Relaxation rate of a kinetically constrained three-state chain

In equilibrium the sites of an infinite chain independently hold 0, 1 or 2, with probabilities 1/4, 1/2 and 1/4. Site i is redrawn at rate 1 in the surroundings 0·0, 1·1, 1·2, 2·1 and at rate 2 in the surroundings 0·1, 0·2, 2·0 (the dot is site i), and is frozen otherwise. Bound the generator's gap Δ.

All bounds are rounded outwards (lower ones down, upper ones up). The percentage width comes from the printed bounds, as does the percentage after “at least”, which is rounded down.

Minus the generator is H = Σhᵢ, where hᵢ = g(1 − average over site i), and the rate g depends on the context, which is written with a dot for that site. A site with 1 on its right is always mobile, so that string can spread to free any site, and only constants are invariant.

On 2 free sites (in parentheses) between fixed ones, the slowest blocks of H are
0(00,01,02,10,11,12,20,21,22)0: [[6,−2,−1,−2,0,0,−1,0,0], [−1,8,−1,0,−4,0,0,−2,0], [−1,−2,9,0,0,−4,0,0,−2], [−1,0,0,2,0,0,−1,0,0], [0,−2,0,0,4,0,0,−2,0], [0,0,−2,0,0,4,0,0,−2], [−1,0,0,−2,0,0,9,−4,−2], [0,−2,0,0,−4,0,−2,10,−2], [0,0,−2,0,0,−4,−2,−4,12]]/4, characteristic polynomial x(2x³ − 14x² + 27x − 10)(16x⁵ − 144x⁴ + 483x³ − 741x² + 499x − 104), eigenvalues 0, 0.361, 0.483, 1.47, 1.64, …
1(00,01,02,11,12,20,21,22)0: [[3,−2,−1,0,0,0,0,0], [−1,5,−1,−2,0,0,−1,0], [−1,−2,6,0,−2,0,0,−1], [0,−1,0,2,0,0,−1,0], [0,0,−1,0,2,0,0,−1], [0,0,0,0,0,6,−4,−2], [0,−1,0,−2,0,−2,7,−2], [0,0,−1,0,−2,−2,−4,9]]/4, characteristic polynomial x(4x − 3)(4x³ − 17x² + 21x − 7)(4x³ − 20x² + 27x − 7), eigenvalues 0, 0.338, 0.538, 3/4, 1.42, …

A short certificate, checked exactly, is M = 0.29{h₁,h₂} + 0.47{h₂,h₃} + 0.24{h₃,h₄} + 0.55{h₁,h₃} + 0.45{h₂,h₄} + {h₁,h₄} + ΣᵢΣ_P aᵢ(P) g(P) Pᵢ ≥ 0, where h = Σg(P) P, with one projector P for each context:
context | g | a₁, a₂, a₃, a₄ | g − Σa
0·0 | 1 | −0.2, 0.05, 0.8, 0.2 | 0.15
0·1 | 2 | 0.3, 0.6, 0.6, 0.35 | 0.15
0·2 | 2 | 0.24, 0.7, 0.65, 0.26 | 0.15
1·1 | 1 | 0.2, 0.45, 0.25, −0.05 | 0.15
1·2 | 1 | 0.13, 0.32, 0.3, 0.1 | 0.15
2·0 | 2 | 0.27, 0.7, 0.66, 0.22 | 0.15
2·1 | 1 | 0.11, 0.3, 0.32, 0.12 | 0.15
The anticommutators have total weight 1 at each distance up to 3, as in H², and farther terms commute and have products ≥ 0. So the translates of M add up to at most H² − 0.15H, and Δ ≥ 0.15.

Upper bounds. A test function Σₓe^(ikx)uₓ gives Δ ≤ f/S, its Dirichlet form over its variance, per site. Below, [w] is 1 where the string w occurs and 0 elsewhere. For u = [10] at k = π, f sums probability × rate × |change|² over one direction of each move that contributes: 0(1→0)0 1/32 × 1/4 × 1; 0(2→1)0 1/64 × 1/2 × 1; 1(1→0)1 1/8 × 1/4 × 1; 1(1→0)2 1/16 × 1/4 × 1; 1(2→0)1 1/16 × 1/4 × 1; 1(2→0)2 1/32 × 1/4 × 1; 2(1→0)0 1/32 × 1/2 × 1; 2(2→1)0 1/64 × 1 × 1. S is the Fourier sum of the covariances at all distances. The best few distinct bounds from each length of string, with k the best multiple of π/2 or π/3 for each u:
u | mean | covariance at distance 0, 1, … | k | S | f | Δ ≤
[0] | 1/4 | 3/16 | 0 | 3/16 | 51/256 | 17/16
[10] | 1/8 | 7/64, −1/64 | π | 9/64 | 15/128 | 5/6
[22] | 1/16 | 15/256, 3/256 | 0 | 21/256 | 3/32 | 8/7
[110] | 1/16 | 15/256, −1/256, −1/256 | π | 15/256 | 17/256 | 17/15
[222] | 1/64 | 63/4096, 15/4096, 3/4096 | 0 | 99/4096 | 3/128 | 32/33
Optimizing u on 1, 2, 3, 4, 5 sites (2, 6, 18, 54, 162 parameters, 0.1 s) gives Δ ≤ 17/16, 0.773, 0.592, 0.573, 0.571 at k = 0, π, π, π, π.

Lower bounds. Let εₘ be the least nonzero level of m consecutive terms with the worst fixed boundary. Terms more than 1 apart commute, so their products are ≥ 0, and ‖h‖ ≤ 2. Squaring the block and adding its translates, as Knabe did, then gives Δ ≥ (mεₘ − 2)/(m − 1), which no length below makes positive. More flexibly, a semidefinite program makes Σᵢⱼhᵢhⱼ/(m − |i − j|) − γΣhᵢ/m + Y⊗1 − 1⊗Y ≥ 0 on the block, where Y acts on the excited states of m − 1 terms, within each class of strings that they connect. Over all translates Y cancels and only distant products are missing, so H² ≥ γH and Δ ≥ γ.
m | largest matrix | εₘ ≥ | that boundary | unknowns in Y | γ | seconds
2 | 9 | 0.3382 | 1…0 | 21 | fails (≈ −0.26) | 0.02
3 | 27 | 0.1656 | 1…0 | 292 | 0.144 | 0.1
4 | 81 | 0.1885 | 2…0 | 3108 | 0.212 | 7
5 | 243 | 0.1941 | 2…0 | – | not run | 0.3

What mattered at m = 3. Each version of that inequality is limited by a worst block state (uncertified), whose products at distance 0, 1, … add up to about the best γ, in units of its energy. With Y = 0 it has 24, 50, 26% of its energy on successive terms, whereas Y forces equal shares.
version | % of its energy in the leading contexts | products by distance | γ
Y = 0 | 2·0: 34, 0·0: 33, 2·1: 22, 1·1: 4, the rest: 7 | 1.377, −1.807, 0.036 | none
no products beyond distance 1 | 2·1: 20, 1·2: 20, 2·0: 19, 0·0: 13, the rest: 28 | 1.368, −1.374 | none
full | 2·1: 32, 1·2: 28, 2·0: 17, 0·2: 11, the rest: 12 | 1.314, −1.212, 0.042 | 0.144

So 0.212 ≤ Δ ≤ 0.571, a width of 63% of the upper bound. The level ε₅ ≤ 0.1942, with <1, 2, 28, 49, 21% of its energy on successive terms, lies at least 8.3% below Δ: the ends put it inside the bulk gap.